7 repelling beads joined by 11 springs

Classical beads a to g move in three dimensions. Each of the springs ab, ae, bc, bf, bg, cd, cf, de, df, ef, eg has the energy r²/2, and each of the 21 pairs of beads adds 1/r³, r being their distance. Springs can cross. Enclose the lowest energy E₀.

Bounds are rounded outwards (lower ones down, upper ones up), the best c down, and energies in other dimensions up. Unless stated otherwise, gaps come from the printed bounds.

For any w > 0, 1/r³ ≥ m(w) − wr²/2 with m = (5/2)(w/3)^(3/5), and equality at w = 3/r⁵. Giving each pair a weight w leaves Σ m(w) plus a quadratic form in the positions, with the matrix Ω = L − L(w), where L is the springs' graph Laplacian and L(w) that of the weights. So Ω ⪰ 0 proves E₀ ≥ Σ m(w).

Equal weights. The degrees are 2, 4, 3, 3, 4, 4, 2, and det(λ − L) = λ(λ − 2)(λ − 3)(λ − 5)(λ − 6)(λ² − 6λ + 7). Its lowest nonzero root, 1.5858, must cover the eigenvalue 7w of L(w), so w = 0.2265 (rounded down) and E₀ ≥ 11.14.

Paths. There are 11, 10 pairs at graph distances D = 1, 2. Try w = c/D⁵. By Cauchy–Schwarz a pair's r² is at most D times the sum of r² along a shortest path, so it loads each spring there by c/D⁴, shared equally among such paths. The loads, divided by c, are
bc de: 1 + (5/2)/16 = 1.1563
ab ae bg eg: 1 + (7/3)/16 = 1.1458
bf ef: 1 + (11/6)/16 = 1.1146
cd: 1 + 1/16 = 1.0625
cf df: 1 + (1/2)/16 = 1.0313
Loads up to 1 keep Ω ⪰ 0, so c ≈ 0.865. The unrounded c gives m ≈ 1.1853, 0.1482 and E₀ ≥ 14.52. Testing Ω directly allows c = 0.9035, for 14.90.

Free weights. E is convex in the Gram matrix of the beads, so its minimum in 6 dimensions is easy to find, and its unrounded distances give the best w, here rounded down.
pairs | D | r | w | m | r in 3D
ab ae bg eg | 1 | 1.340 | 0.693 | 1.0378 | 1.34–1.35
bc de | 1 | 1.331 | 0.717 | 1.0592 | 1.34
bf ef | 1 | 1.305 | 0.793 | 1.1252 | 1.31
cd | 1 | 1.308 | 0.784 | 1.1175 | 1.32
cf df | 1 | 1.237 | 1.03 | 1.3163 | 1.22
ac ad cg dg | 2 | 2.232 | 0.0542 | 0.2249 | 2.05–2.47
af fg | 2 | 1.882 | 0.127 | 0.3749 | 1.72–2.10
ag | 2 | 1.739 | 0.188 | 0.4744 | 1.68
bd ce | 2 | 1.950 | 0.106 | 0.3364 | 1.96
be | 2 | 1.551 | 0.333 | 0.6685 | 1.54
Ω has the diagonal 0.191, 0.665, 0.255, 0.255, 0.665, 0.1, 0.191, and exact elimination finds only the positive pivots 0.191, 0.171, 0.01, 0.01, 0.009, 0.001. So E₀ ≥ 15.735. Weights of 14 digits (<0.01 s) give 15.754, and with the best of 150 descents in 3D,
15.754 ≤ E₀ ≤ 15.805.

Relative to the upper bound, the gap is 30% with equal weights, 8.1% with paths, 5.7% with the best c and 0.32% with free weights. The relaxed optimum spans 4 dimensions (numerically), with Σx² = 4.23, 2.06, 1.51, 0.620 along its principal axes. The trial has Σx² = 4.56, 2.05, 1.94. Of the gap, from unrounded values, 1.3% is the quadratic form Ω, and the tangents lose 98.7%, led by the rows of af (46.3%), ac (46.2%) and ag (3.2%). The best energies found in 1D (27.954) and in 2D (17.461) obey the same bound.